The ⁵D terms of g⁶ with Coulomb repulsion on a sphere: a test of Hund's first rule by pair counting

Six electrons occupy the 18 states of one l = 4 shell, without spin–orbit coupling. With n_λ the number of pairs of orbital angular momentum λ,
H = 100 n₀ + 17 n₁ + 20 n₂ − 7 n₃ − n₄ − 17 n₅ − 6 n₆ − 18 n₇ + 20 n₈,
scaled and rounded from Coulomb repulsion on a sphere's surface, less its monopole part. Bound E, the lowest of the eight ⁵D terms, and compare it with the term that Hund's rules pick.

Bounds are rounded outwards (lower ones down, upper ones up), and the distance to Hund's term up. Gaps and percentages come from the printed numbers.

Hund's term ⁷M occurs once and contains the determinant with m = 4, 3, 2, 1, 0, −1 up. That has n₁ = 1, n₃ = 7/3, n₅ = 170/39 and n₇ = 95/13, so E(⁷M) ≈ −204.97.

Minimizing ⟨H⟩ over mean n_λ ≥ 0, under conditions that every state obeys, bounds E from below. Of the 15 pairs, spin 2 makes Y = n₁ + n₃ + n₅ + n₇ = S(S + 1)/2 + 3·6·4/8 = 12 triplets. L = 2 fixes X = 2 n₁ + 6 n₂ + 12 n₃ + 20 n₄ + 30 n₅ + 42 n₆ + 56 n₇ + 72 n₈ at 6 + 6·4·20 = 486. So E ≥ −222.0, at n₅ = 12 and n₆ = 3. The squares of the charge and spin multipoles of rank k ≤ 8 can't be negative: G_k = 6 + 2 Σ R_k n_λ ≥ 0 and G′_k = 18 + 2 (Σ_(λ odd) − 3 Σ_(λ even)) R_k n_λ ≥ 0, with the 6j symbol R_k = 9(−1)^λ{4 4 λ; 4 4 k}. With v particles unpaired (the seniority), the quasi-spin Casimir gives n₀ = (6 − v)(14 − v)/36. The levels divide into 2 with v = 4 and 6 with v = 6, so n₀ ≤ 5/9.

Each step imposes the violated condition that raises the bound most. Bounds come from the unrounded minima.
1. G₂ = 6 + (1540 n₀ + 1309 n₁ + 883 n₂ + 334 n₃ − 230 n₄ − 665 n₅ − 791 n₆ − 392 n₇ + 784 n₈)/770 is −7.45 there. Imposing G₂ ≥ 0 gives E ≥ −183.3, at n₃ ≈ 2.83, n₄ = 3, n₅ = 365/78 and n₇ ≈ 4.49. In its place, G₆ (which was −2.9) would give −209.1.
Now all 16 hold. The linear program's multipliers give a certificate, in which no term after the first is negative in this sector. Using Σ n_λ = 15,
H = −28585/156 + (3304/39) n₀ + (197/13) n₁ + (413/39) n₂ + (80/39) n₆ + (58/3) n₈ + (4235/702) G₂ − (148/13) (Y − 12) − (113/936) (X − 486) ≥ −28585/156.

The best ⁵D vector in 84 determinants, with n_λ ≈ 0.02, 0.88, 0.30, 2.93, 1.05, 3.95, 1.56, 4.24, 0.07, gives E ≤ −149.9. Its excess of 33.4 over −183.3 comes from the certificate's terms (multiplier times value in the unrounded state), led by (197/13)·0.880 for n₁ (40%), (4235/702)·1.74 for G₂ (31%), (413/39)·0.304 for n₂ (10%), (80/39)·1.56 for n₆ (10%) and (3304/39)·0.0202 for n₀ (5%). The linear program (3 ms) leaves a gap of 61% of 55.1, that vector's distance to ⁷M. For O cubic in the fermion operators, O†O + OO† ≥ 0 has no three-body part. These T1 and T2 conditions (0.1 s) raise the bound to −166.4 (gap 30%).
So 38.5 ≤ E − E(⁷M) ≤ 55.1, with the lower bound from the run with T1 and T2, whose own certificate isn't printed. The ⁵D terms obey Hund's first rule, as is proved from step 1 on.

Lower and upper bounds on the lowest term of each of these types, measured from ⁷M:
term | how many | linear program | + T1, T2 | at most
⁵S | 2 | 22.3 | 40.3 | 76.6
⁵P | 3 | 22.1 | 39.5 | 56.1
⁵D | 8 | 21.6 | 38.5 | 55.1
⁵F | 7 | 20.9 | 37.4 | 58.1
⁵G | 10 | 19.9 | 36.2 | 52.0
⁵H | 9 | 18.7 | 34.9 | 51.7
⁵I | 10 | 17.3 | 33.5 | 52.3
⁵K | 8 | 16.8 | 31.8 | 47.3
⁵L | 8 | 16.3 | 30.2 | 49.1